The third gap of the optical superlattice −0.5 cos 4x − 1.5 cos 6x

An atom on the infinite line has H = −d²/dx² + V with V = −0.5 cos 4x − 1.5 cos 6x, of period π, in recoil units. Bound the gap between bands 3 and 4.

Bounds are rounded outwards (lower ones down, upper ones up). Percentages, and bounds on the gap for this V, come from the printed numbers.

V is even, so by Floquet theory gap n lies between the levels aₙ and bₙ that grow out of cos nx and sin nx. Here they are a₃ and b₃, of antiperiod π. Adding the amplitudes gives V ≥ v = −2.

a₃ is the second level among cos x, cos 3x, cos 5x, …, where
V cos x = −0.25 cos 3x − cos 5x − 0.75 cos 7x
V cos 3x = −0.25 cos x − 0.75 cos 3x − 0.25 cos 7x − 0.75 cos 9x
V cos 5x = −cos x − 0.25 cos 9x − 0.75 cos 11x
Twice the mean of f(H − E)g, for f and g up to cos 5x, is the matrix

  [1 − E, −0.25, −1]
  [−0.25, 8.25 − E, 0]
  [−1, 0, 25 − E]

At E = 8.259 its pivots in Gaussian elimination (exact in sign) are −7.26, −0.000390 and 19.9. As two are negative, min–max gives a₃ < 8.259. On the omitted waves H − E ≥ q² + v − E, where q ≥ 7 is the wave number. So the Schur complement is at least the matrix minus Σ uuᵀ/(q² + v − E), with u each wave's column of couplings. For the lower bound take E = 8.249:

omitted | u | denominator
cos 7x | (−0.75, −0.25, 0) | 49 − 2 − 8.249 = 38.751
cos 9x | (0, −0.75, −0.25) | 81 − 2 − 8.249 = 70.751
cos 11x | (0, 0, −0.75) | 121 − 2 − 8.249 = 110.751

The entries that change are
(1, 1): −7.249 − 0.5625/38.751 ≈ −7.263516
(1, 2): −0.25 − 0.1875/38.751 ≈ −0.254839
(2, 2): 0.001 − 0.0625/38.751 − 0.5625/70.751 ≈ −0.008563
(2, 3): 0 − 0.1875/70.751 ≈ −0.002650
(3, 3): 16.751 − 0.0625/70.751 − 0.5625/110.751 ≈ 16.745038

The pivots become −7.26, 0.000378 and 14.1. As only one is negative, a₃ ≥ 8.249.

b₃ is the second level among sin x, sin 3x, sin 5x, …, where
V sin x = 0.25 sin 3x + 0.5 sin 5x − 0.75 sin 7x
V sin 3x = 0.25 sin x + 0.75 sin 3x − 0.25 sin 7x − 0.75 sin 9x
V sin 5x = 0.5 sin x − 0.25 sin 9x − 0.75 sin 11x
Up to sin 5x the matrix is

  [1 − E, 0.25, 0.5]
  [0.25, 9.75 − E, 0]
  [0.5, 0, 25 − E]

At E = 9.758 its pivots are −8.76, −0.000864 and 15.5. As two are negative, b₃ < 9.758. For the lower bound take E = 9.747:

omitted | u | denominator
sin 7x | (−0.75, −0.25, 0) | 49 − 2 − 9.747 = 37.253
sin 9x | (0, −0.75, −0.25) | 81 − 2 − 9.747 = 69.253
sin 11x | (0, 0, −0.75) | 121 − 2 − 9.747 = 109.253

The entries that change are
(1, 1): −8.747 − 0.5625/37.253 ≈ −8.7620995
(1, 2): 0.25 − 0.1875/37.253 ≈ 0.2449668
(2, 2): 0.003 − 0.0625/37.253 − 0.5625/69.253 ≈ −0.0068001
(2, 3): 0 − 0.1875/69.253 ≈ −0.0027075
(3, 3): 15.253 − 0.0625/69.253 − 0.5625/109.253 ≈ 15.2469489

The pivots become −8.76, 4.86×10⁻⁵ and 12.7. As only one is negative, b₃ ≥ 9.747.

So 1.488 ≤ b₃ − a₃ ≤ 1.509. With other numbers of waves in each sector:

waves | a₃ | b₃ | uncertainty/gap | time
2 | [8.2492, 8.2587] | [9.747, 9.758] | 1.4% | 3 ms
3 | [8.2493, 8.2586] | [9.747, 9.758] | 1.4% | 2 ms
4 | [8.2493, 8.2574] | [9.7471, 9.7553] | 1.1% | 2 ms
5 | [8.24959578, 8.24959635] | [9.74736749, 9.74736819] | 8.5×10⁻⁵% | 3 ms

The gap therefore lies in [1.49777114, 1.49777241]. Against b₃ ≈ 9.747368, the upper bound from three waves, 9.757124, is 0.009756 too high and the lower one, 9.747040, is 0.000328 too low. Using the smallest denominator throughout would leave it 0.007294 too low. Aronszajn's projection of V − v on the same waves leaves it 0.000281 too low.

Perturbatively, a₃ − b₃ is about twice the amplitude for scattering from wave number −3 to 3. Keeping only forward steps:
−3 → 3: −0.75
Twice that is about −1.50, which is 1.00 times the true value.

Changing one amplitude:

amplitude of cos 6x | a₃ − b₃
1.5 | [1.49, 1.50]
0 | 0, as the period shortens
−0.75 | [−0.749, −0.748]
−1.5 | [−1.50, −1.49]
−3 | [−3.00, −2.99]
−4.5 | [−4.49, −4.48]